Bounds on the lowest ²E′ and ⁴A₂′ levels of LiH₃³⁺ (centred triangle, R = 1.5 bohr)

Three electrons move in the continuum around fixed nuclei: H(1), H(2) and H(3) form an equilateral triangle, at a distance R from Li at its centre, where R = 1.5. In atomic units Ĥ = h₁ + h₂ + h₃ + 1/r₁₂ + 1/r₁₃ + 1/r₂₃, with h = −∇²/2 − 3/r_Li − 1/r_H(1) − 1/r_H(2) − 1/r_H(3). Energies omit the nuclear repulsion, 3·3/1.5 + 3·1/2.598 ≈ 7.155. The point group is D3h, with Li at (0, 0, 0), H(1) at (1.50, 0, 0), H(2) at (−0.75, 1.30, 0) and H(3) at (−0.75, −1.30, 0). In each of the sectors ²E′ (transforming like x) and ⁴A₂′ (transforming like y(3x² − y²)), the levels are E₀ ≤ E₁ ≤ …, with each multiplet counted once. Enclose E₀.

Bounds are rounded outwards (lower ones and ρ down, upper ones up). Percentage gaps come from the printed numbers.

The simplest bound unites the centres. With the hydrogen-like g_A = −∇²/2 − 6/r_A, h = (1/2)g_Li + (1/6)g_H(1) + (1/6)g_H(2) + (1/6)g_H(3), so dropping the repulsion and filling each g's shells gives at least −40.5 for doublets (1s² 2s) and −27 for quartets (1s 2s 2p). The states of h below −0.85 are counted by the eigenvalues above 1 of its Birman–Schwinger kernel. Expanding that in 2024 Sturmians, with a bound on the rest, shows that eigenvalue number 31 is at most 0.95, so there are only 30: 7×a₁′ + 6×e′ + 4×a₂″ + 3×e″ + a₂′. Gaussian orbitals |i⟩ approximate those, and 2×a₁′ + 2×e′ + a₂″ more allow for correlation. Bounds on their residuals prove h ≥ Σ eᵢ|i⟩⟨i| − 0.85(1 − P), where P projects on all 37. These are the main ones used below, with their radius about the centre of charge, their mean inverse distance from each kind of centre (which shows where they sit) and their e:

orbital | √⟨r²⟩ | ⟨1/r_Li⟩ | ⟨1/r_H(1)⟩ | e
1a₁′ | 0.578 | 3.00 | 0.67 | −6.503
1e′ | 1.47 | 0.86 | 0.74 | −3.148
2a₁′ | 1.69 | 0.97 | 0.69 | −2.924
1a₂″ | 1.45 | 0.90 | 0.56 | −2.730
2e′ | 2.0 | 0.61 | 0.60 | −1.968
1e″ | 2.3 | 0.53 | 0.47 | −1.708
3e′ | 2.8 | 0.52 | 0.43 | −1.587
1a₂′ | 3.1 | 0.38 | 0.40 | −1.174
4e′ | 3.6 | 0.36 | 0.36 | −1.112

Without repulsion a configuration has its bare energy, the sum of its e. Bazley's projection restores part of the repulsion: by Cauchy–Schwarz, 1/r₁₂ is at least the operator that is (Q r₁₂ Q)⁻¹ on a set Q of orbital pairs and 0 elsewhere. One use of it is to split Ĥ into pairs, as half the sum of hᵢ + hⱼ + 2/rᵢⱼ. Each term is then above −8.278 (³E′) as a triplet and −10.013 (¹A₁′) as a singlet. That gives (3/4)(−8.278 − 10.013) ≥ −13.719 for doublets, which have on average 3/2 pairs of each kind, and (3/2)(−8.278) ≥ −12.417 for quartets, whose three pairs are all triplets. With the three projected repulsions kept together, a state with an electron outside P is only known to lie above the other two electrons' bound plus that electron's −0.85. That is a ceiling on the bounds, at −11.419 − 0.85 = −12.269 for doublets and −8.935 − 0.85 = −9.785 for quartets. With all pairs in Q, the sectors with the lowest bounds are:

sector | lowest configuration | bare | configurations | E₀ ≥
²E′ | (1a₁′)² 1e′ | −6.503 − 6.503 − 3.148 = −16.154 | 2998 | −13.178
²A₁′ | (1a₁′)² 2a₁′ | −6.503 − 6.503 − 2.924 = −15.930 | 1684 | −13.057
²A₂″ | (1a₁′)² 1a₂″ | −6.503 − 6.503 − 2.730 = −15.736 | 1495 | −12.766
²E″ | (1a₁′)² 1e″ | −6.503 − 6.503 − 1.708 = −14.714 | 2623 | ceiling
²A₂′ | (1a₁′)² 1a₂′ | −6.503 − 6.503 − 1.174 = −14.180 | 1316 | ceiling
⁴A₂′ | 1a₁′ (1e′)² | −6.503 − 3.148 − 3.148 = −12.799 | 655 | −10.888
⁴E′ | 1a₁′ 1e′ 2a₁′ | −6.503 − 3.148 − 2.924 = −12.575 | 1340 | −10.801
⁴E″ | 1a₁′ 1e′ 1a₂″ | −6.503 − 3.148 − 2.730 = −12.381 | 1245 | −10.443
⁴A₂″ | 1a₁′ 2a₁′ 1a₂″ | −6.503 − 2.924 − 2.730 = −12.157 | 670 | −10.346
⁴A₁′ | 1a₁′ 1e′ 2e′ | −6.503 − 3.148 − 1.968 = −11.619 | 695 | −10.006

The next bare energies in ²E′ are (1a₁′)² 2e′ at −14.974, (1a₁′)² 3e′ at −14.593 and (1a₁′)² 4e′ at −14.118. The next bare energies in ⁴A₂′ are 1a₁′ 1e′ 2e′ at −11.619, 1a₁′ 1e′ 3e′ at −11.238 and 1a₁′ 1e′ 4e′ at −10.763. With Q limited to pairs of the lowest orbitals (41 s in all), the ceiling and the first two levels' bounds are:

orbitals | ²E′ ceiling | E₀ ≥ | E₁ ≥ | ⁴A₂′ ceiling | E₀ ≥ | E₁ ≥
3 | −12.479 | −13.598 | −13.440 | −10.278 | −10.997 | −10.965
4 | −12.425 | −13.544 | −13.385 | −10.084 | −10.984 | −10.957
5 | −12.423 | −13.542 | −13.382 | −9.838 | −10.984 | −10.957
8 | −12.420 | −13.374 | −13.158 | −9.834 | −10.971 | −10.572
13 | −12.403 | −13.340 | −12.666 | −9.814 | −10.938 | −10.077
18 | −12.400 | −13.336 | −12.614 | −9.813 | −10.935 | −10.027
30 | −12.392 | −13.321 | −12.502 | −9.807 | −10.924 | −10.003
33 | −12.387 | −13.313 | −12.493 | −9.806 | −10.920 | −9.995
37 | −12.269 | −13.178 | −12.373 | −9.785 | −10.888 | −9.974

For a normalized ψ of K symmetrized correlated Gaussians, λ = ⟨Ĥ⟩ is an upper bound and r = (Ĥ − λ)ψ is the residual. If λ < ρ ≤ E₁, then (Ĥ − E₀)(Ĥ − ρ) ≥ 0, which gives Temple's E₀ ≥ λ − ‖r‖²/(ρ − λ). Even with half its kinetic energy, h is certified to stay above −12. So with T the electrons' kinetic energy and any s > 0, Ĥ + c ≥ (T + s)/2 for c = 36 + s/2. Dividing the product by Ĥ + c discounts the residual's short wavelengths, and gives the weighted bound E₀ ≥ λ − μ(ρ + c)/(ρ − λ) for a certified μ ≥ 2⟨r|(T + s)⁻¹|r⟩. Both norms are rounded up far enough to cover the rounding of λ.

²E′ has ρ = −12.373, s = 10 and c = 41:

K | λ | ‖r‖² | μ | Temple's bound | weighted bound | seconds
1 | −12.151 | 40.3 | 1.19 | no bound | no bound | 0.2
2 | −12.730 | 36.1 | 0.413 | −113.9 | −45.848 | 0.5
4 | −12.894 | 25.7 | 0.181 | −62.3 | −22.840 | 0.9
8 | −12.970 | 19.3 | 0.0868 | −45.3 | −17.133 | 2.3
16 | −13.003 | 11.4 | 0.0287 | −31.1 | −14.308 | 7.1
32 | −13.018 | 5.98 | 0.00956 | −22.29 | −13.443 | 22
64 | −13.022 | 3.27 | 0.00244 | −18.07 | −13.130 | 86

In the last row ρ − λ = 0.649, so the weighted bound subtracts 0.00244·28.627/0.649 ≤ 0.108.

⁴A₂′ has ρ = −9.974, s = 10 and c = 41:

K | λ | ‖r‖² | μ | Temple's bound | weighted bound | seconds
1 | −10.080 | 22.4 | 0.893 | −221.5 | −271.460 | 0.2
2 | −10.602 | 23.1 | 0.340 | −47.4 | −27.400 | 0.4
4 | −10.759 | 16.6 | 0.118 | −32.0 | −15.423 | 0.9
8 | −10.829 | 11.0 | 0.0412 | −23.7 | −12.325 | 2.5
16 | −10.846 | 6.35 | 0.0141 | −18.13 | −11.348 | 7.4
32 | −10.853 | 2.92 | 0.00349 | −14.18 | −10.977 | 24
64 | −10.8553 | 2.01 | 0.000862 | −13.14 | −10.8857 | 91

In the last row ρ − λ = 0.8813, so the weighted bound subtracts 0.000862·31.026/0.8813 ≤ 0.0304.

Here are the lower bounds together. In brackets is each one's gap to the best upper bound, relative to the ionization energy (the ion's ground energy, from a separate trial function, less this level's upper bound: −11.285 + 13.022 = 1.737 for ²E′) and the mean electron repulsion (1.794 for ⁴A₂′).

method | ²E′ | ⁴A₂′
united centres | −40.5 (1582%) | −27 (900%)
bare | −16.154 (180%) | −12.799 (108%)
pairs | −13.719 (40%) | −12.417 (87%)
Bazley, 37 orbitals | −13.178 (9.0%) | −10.888 (1.8%)
Temple | −18.07 (291%) | −13.14 (127%)
weighted | −13.130 (6.2%) | −10.8857 (1.7%)
E₀ ∈ | [−13.130, −13.022] | [−10.8857, −10.8553]

⁴A₂′ − ²E′ is in [2.1363, 2.2747], and the first row whose bound on ⁴A₂′ proves that order is "bare". Adding at least 7.154 for the centres puts ²E′ above −5.976, at least 1.746 above separated ground-state Li⁺ + H + H⁺ + H⁺ (at most −(3 − 5/16)² − 1/2 ≤ −7.722, by a screened 1s² trial function). Adding at least 7.154 for the centres puts ⁴A₂′ above −3.732, at least 1.768 above separated ground-state Li²⁺ + H + H + H⁺ (−9/2 − 1/2 − 1/2 = −5.5). With only ²A₁′ ≥ −13.057 from Bazley's projection, this does not prove ²E′ to be the lowest doublet. The lowest quartet is ⁴A₂′, as the same methods give ⁴E′ ≥ −10.801, ⁴E″ ≥ −10.443, ⁴A₂″ ≥ −10.346 and at least −10.006 in every other sector. The last trial functions have these means, which are not bounds (Σ runs over the electrons or their pairs, and equivalent centres are averaged):

state | kinetic energy | r₁₂ | Σ1/rᵢⱼ | Σ1/r_Li | Σ1/r_H(1)
²E′ | 8.273 | 1.53 | 2.805 | 5.987 | 2.047
⁴A₂′ | 6.862 | 1.97 | 1.794 | 4.376 | 2.128